The mixture A₆B₄ in a one-dimensional trap, with contact forces

Six bosons A of mass 1 and four bosons B of mass 4 move in ℝ, each with p²/2m + ½mx² (ħ = ω = 1). A pair at distance r has V = −0.5δ(r) for AA, V = −0.25δ(r) for AB and V = −0.5δ(r) for BB. E is the ground-state energy.

Bounds, including those on the pairs' levels, are rounded outwards (lower ones down, upper ones up). The gap and percentages come from the printed numbers.

The total mass is 6 + 16 = 22. Post's identity makes H − 1/2 a sum of pair terms ½wp² + ½kr² + V, with k = mm′/22 and w = (m + m′)²/(22mm′). For gδ(r) the lowest level is η√(wk), where 2Γ(¾ − η/2)/Γ(¼ − η/2) = −γ and γ = g/(w³k)^¼.
pair | number | k | w | √(wk) | γ | η | level ≥
AA | 15 | 1/22 | 2/11 | 0.09091 | −3.8891 | −7.5461 | −0.6861
AB | 24 | 2/11 | 25/88 | 0.2273 | −0.98387 | −0.3235 | −0.0736
BB | 6 | 8/11 | 2/11 | 0.3636 | −1.94454 | −1.8301 | −0.6655
So E ≥ 0.5 − 15 × 0.6861 − 24 × 0.0736 − 6 × 0.6655 = −15.5509.

The internal kinetic energy of A₆ and B₄ can be reshared, since any normalized mix of pᵢ − P/N, pⱼ − P′/N′ and two species' relative momentum is conjugate to r, with P and P′ their total momenta. A share s from N bosons of total mass M gives like pairs w = 4s/M, and n unlike pairs √w = Σ√(s(N − 1)²/Mn) + √((M + M′)²/22MM′n). A gives 0.61 (was 3/11) to AA and 0.39 (was 8/11) to AB; B gives 0.16 (was 3/11) to AB and 0.84 (was 8/11) to BB (30 ms to optimize).
pair | w, rounded down | √(wk) | γ | η | level ≥
AA | 0.61 × 2/3 ≥ 0.40666 | 0.13596 | −2.126435 | −2.20913 | −0.3004
AB | [√(0.39 × 25/144) + √(0.16 × 3/128) + √(11/1152)]² ≥ 0.17569 | 0.17873 | −1.410816 | −0.89413 | −0.1599
BB | 0.84 × 1/4 ≥ 0.21000 | 0.3908 | −1.74534 | −1.4505 | −0.5669
Now E ≥ 0.5 − 15 × 0.3004 − 24 × 0.1599 − 6 × 0.5669 = −11.2450.

From above take exp(−½Σar²), with a = 0.32 for AA, 0.56 for AB and 3.2 for BB. A pair has ⟨r²⟩ = (1/2)R and ⟨δ⟩ = 1/√(πR), where R is its resistance in a network of conductances a. Modes within A have stiffness 6 × 0.32 + 4 × 0.56 = 4.16 and within B have stiffness 6 × 0.56 + 4 × 3.2 = 16.16. Energies are rounded up.
pair | R | (1/4)a(1/m + 1/m′) | (1/4)kR | ⟨V⟩ | all such pairs
AA | 2/4.16 ≈ 0.4808 | 0.1600 | 0.0055 | −0.4068 | −3.6195
AB | (5/6)/4.16 + (3/4)/16.16 + 1/13.44 ≈ 0.32114 | 0.1750 | 0.0146 | −0.2488 | −1.4208
BB | 2/16.16 ≈ 0.12376 | 0.4000 | 0.0226 | −0.8018 | −2.2752
With the centre of mass, E ≤ −6.8155.

So −11.2450 ≤ E ≤ −6.8155. The gap 4.4295 is 26% of the trial state's Σ|⟨V⟩| = 16.9, and resharing closed 49% of Post's. Gaussians of the unrounded widths overshoot the reshared levels by totals of 1.6585 for AA, 1.4993 for AB and 1.2714 for BB, leaving 0.0003 for the trial state's extra kinetic energy and rounding.

Changing only AB gives:
V for AB | A's share to AB | Post | reshared | upper
0.25δ(r) | 0.147 | −8.939 | −2.152 | 1.665
−0.125δ(r) | 0.257 | −12.902 | −7.084 | −4.065
−0.5δ(r) | 0.55 | −24.023 | −22.070 | −13.791